Rotating before bounding: the XY model in a field on an open chain of three sites

Each site has a spin ½ with Pauli matrices X, Y, Z, and a string is a product of these. Enclose the lowest eigenvalue E₀ of
  (a) H = 4X₁X₂ + 4X₂X₃ + 3Y₁Y₂ + 3Y₂Y₃ − Z₁ − Z₂ − Z₃
  (b) H = −X₁X₂ − 3X₂X₃ − 2Y₁Y₂ + 2Y₂Y₃ − Z₁ − 4Z₂ − 4Z₃
  (c) H = 2X₁X₂ + 2X₂X₃ + 4Y₁Y₂ + 4Y₂Y₃ − 3Z₁ − Z₂ − Z₃

Bounds, including intermediate ones, are rounded outwards (lower ones down, upper ones up). Percentages come from the rounded numbers as printed.

(a) A sum Σ aP of mutually anticommuting strings squares to Σ a², so it is at least −√(Σ a²). Splitting the terms into such groups,
  4X₁X₂ − Z₂ + 3Y₂Y₃ ≥ −√(16 + 1 + 9) = −√26
  3Y₁Y₂ + 4X₂X₃ ≥ −√(9 + 16) = −5
  −Z₁ − Z₃ ≥ −2 (term by term)
and E₀ ≥ −7 − √26 ≥ −12.0991.

A unitary U = exp(iθG/2) keeps the spectrum but changes this bound, so G and θ can be chosen to improve it. A string P that anticommutes with G becomes U†PU = cP + i·sPG, where c = cos θ and s = sin θ. G = Y₁X₂ with c = 0.96, s = −0.28 sends
  4X₁X₂ → 3.84X₁X₂ + 1.12Z₁, 3Y₁Y₂ → 2.88Y₁Y₂ − 0.84Z₂, 3Y₂Y₃ → 2.88Y₂Y₃ − 0.84Y₁Z₂Y₃, −Z₁ → −0.96Z₁ + 0.28X₁X₂, −Z₂ → −0.96Z₂ − 0.28Y₁Y₂
and gives H′ = 4.12X₁X₂ + 0.16Z₁ + 4X₂X₃ + 2.6Y₁Y₂ − 1.8Z₂ + 2.88Y₂Y₃ − 0.84Y₁Z₂Y₃ − Z₃.

Grouping again,
  0.16Z₁ ≥ −0.16
  4.12X₁X₂ − 1.8Z₂ + 2.88Y₂Y₃ ≥ −5.34
  2.6Y₁Y₂ + 4X₂X₃ ≥ −4.771
  −Z₃ − 0.84Y₁Z₂Y₃ ≥ −1.306
so E₀ ≥ −11.577.

For an upper bound, use the original H and take the state (unnormalized, with Z = 1 on ↑):
  5|↑↑↓⟩ − 7|↑↓↑⟩ + 5|↓↑↑⟩ − |↓↓↓⟩ on sites 1, 2 and 3, with ⟨Z₁⟩ = ⟨Z₃⟩ = 12/25, ⟨Z₂⟩ = 0, ⟨X₁X₂⟩ = ⟨X₂X₃⟩ = −4/5, ⟨Y₁Y₂⟩ = ⟨Y₂Y₃⟩ = −3/5
This gives ⟨H⟩ = 4·(−4/5) + 4·(−4/5) + 3·(−3/5) + 3·(−3/5) − 12/25 − 12/25 = −10.96.

Hence −11.577 ≤ E₀ ≤ −10.96, a gap of 5.6% of the trial energy's depth below the spectrum's mean (at 0). Numerically (uncertified) E₀ ≈ −10.9713, so the lower bound has 98% of the slack.

(b) Grouping the terms,
  −Z₁ − X₁X₂ ≥ −√(1 + 1) = −√2
  −4Z₂ − 2Y₁Y₂ − 3X₂X₃ ≥ −√(16 + 4 + 9) = −√29
  −4Z₃ + 2Y₂Y₃ ≥ −√(16 + 4) = −2√5
and E₀ ≥ −√2 − 2√5 − √29 ≥ −11.2716.

G = X₁Y₂ with c = 0.96, s = −0.28 sends
  −X₁X₂ → −0.96X₁X₂ − 0.28Z₂, −3X₂X₃ → −2.88X₂X₃ − 0.84X₁Z₂X₃, −2Y₁Y₂ → −1.92Y₁Y₂ + 0.56Z₁, −Z₁ → −0.96Z₁ − 0.28Y₁Y₂, −4Z₂ → −3.84Z₂ + 1.12X₁X₂
and gives H′ = 0.16X₁X₂ − 4.12Z₂ − 2.88X₂X₃ − 0.84X₁Z₂X₃ − 2.2Y₁Y₂ − 0.4Z₁ + 2Y₂Y₃ − 4Z₃.

Grouping again,
  −0.4Z₁ + 0.16X₁X₂ − 0.84X₁Z₂X₃ ≥ −0.945
  −4.12Z₂ − 2.2Y₁Y₂ − 2.88X₂X₃ ≥ −5.488
  −4Z₃ + 2Y₂Y₃ ≥ −4.473
so E₀ ≥ −10.906.

For an upper bound, use the original H and take the state:
  7|↑↑↑⟩ + 2|↑↓↓⟩ − |↓↓↑⟩ on sites 1, 2 and 3, with ⟨Z₁⟩ = 26/27, ⟨Z₂⟩ = 22/27, ⟨Z₃⟩ = 23/27, ⟨X₁X₂⟩ = −7/27, ⟨Y₁Y₂⟩ = 7/27, ⟨X₂X₃⟩ = 14/27, ⟨Y₂Y₃⟩ = −14/27
This gives ⟨H⟩ = 7/27 − 3·(14/27) − 2·(7/27) + 2·(−14/27) − 26/27 − 4·(22/27) − 4·(23/27) = −283/27 ≤ −10.4814.

Hence −10.906 ≤ E₀ ≤ −10.4814, a gap of 4.1% of the trial energy's depth below the spectrum's mean (at 0). Numerically E₀ ≈ −10.5636, so the lower bound has 81% of the slack.

(c) Grouping the terms,
  −3Z₁ + 4Y₁Y₂ ≥ −√(9 + 16) = −5
  2X₁X₂ − Z₂ + 4Y₂Y₃ ≥ −√(4 + 1 + 16) = −√21
  2X₂X₃ − Z₃ ≥ −√(4 + 1) = −√5
and E₀ ≥ −5 − √5 − √21 ≥ −11.8187.

G = X₁Y₂ with c = 0.6, s = −0.8 sends
  2X₁X₂ → 1.2X₁X₂ + 1.6Z₂, 2X₂X₃ → 1.2X₂X₃ + 1.6X₁Z₂X₃, 4Y₁Y₂ → 2.4Y₁Y₂ − 3.2Z₁, −3Z₁ → −1.8Z₁ − 2.4Y₁Y₂, −Z₂ → −0.6Z₂ + 0.8X₁X₂
and gives H′ = 2X₁X₂ + Z₂ + 1.2X₂X₃ + 1.6X₁Z₂X₃ − 5Z₁ + 4Y₂Y₃ − Z₃.
G = X₁Z₂Y₃ with c = 0.6, s = 0.8 sends
  2X₁X₂ → 1.2X₁X₂ + 1.6Y₂Y₃, 1.6X₁Z₂X₃ → 0.96X₁Z₂X₃ − 1.28Z₃, −5Z₁ → −3Z₁ + 4Y₁Z₂Y₃, 4Y₂Y₃ → 2.4Y₂Y₃ − 3.2X₁X₂, −Z₃ → −0.6Z₃ − 0.8X₁Z₂X₃
and gives H″ = −2X₁X₂ + 4Y₂Y₃ + Z₂ + 1.2X₂X₃ + 0.16X₁Z₂X₃ − 1.88Z₃ − 3Z₁ + 4Y₁Z₂Y₃.

Grouping again,
  −3Z₁ − 2X₁X₂ + 0.16X₁Z₂X₃ ≥ −3.61
  Z₂ + 1.2X₂X₃ ≥ −1.563
  −1.88Z₃ + 4Y₁Z₂Y₃ + 4Y₂Y₃ ≥ −5.962
so E₀ ≥ −11.135.

For an upper bound, use the original H and take the state:
  5|↑↑↓⟩ − 6|↑↓↑⟩ + 3|↓↑↑⟩ + |↓↓↓⟩ on sites 1, 2 and 3, with ⟨Z₁⟩ = 51/71, ⟨Z₂⟩ = −3/71, ⟨Z₃⟩ = 19/71, ⟨X₁X₂⟩ = −26/71, ⟨Y₁Y₂⟩ = −46/71, ⟨X₂X₃⟩ = −54/71, ⟨Y₂Y₃⟩ = −66/71
This gives ⟨H⟩ = 2·(−26/71) + 2·(−54/71) + 4·(−46/71) + 4·(−66/71) − 3·(51/71) + 3/71 − 19/71 = −777/71 ≤ −10.9436.

Hence −11.135 ≤ E₀ ≤ −10.9436, a gap of 1.7% of the trial energy's depth below the spectrum's mean (at 0). Numerically E₀ ≈ −10.9546, so the lower bound has 94% of the slack.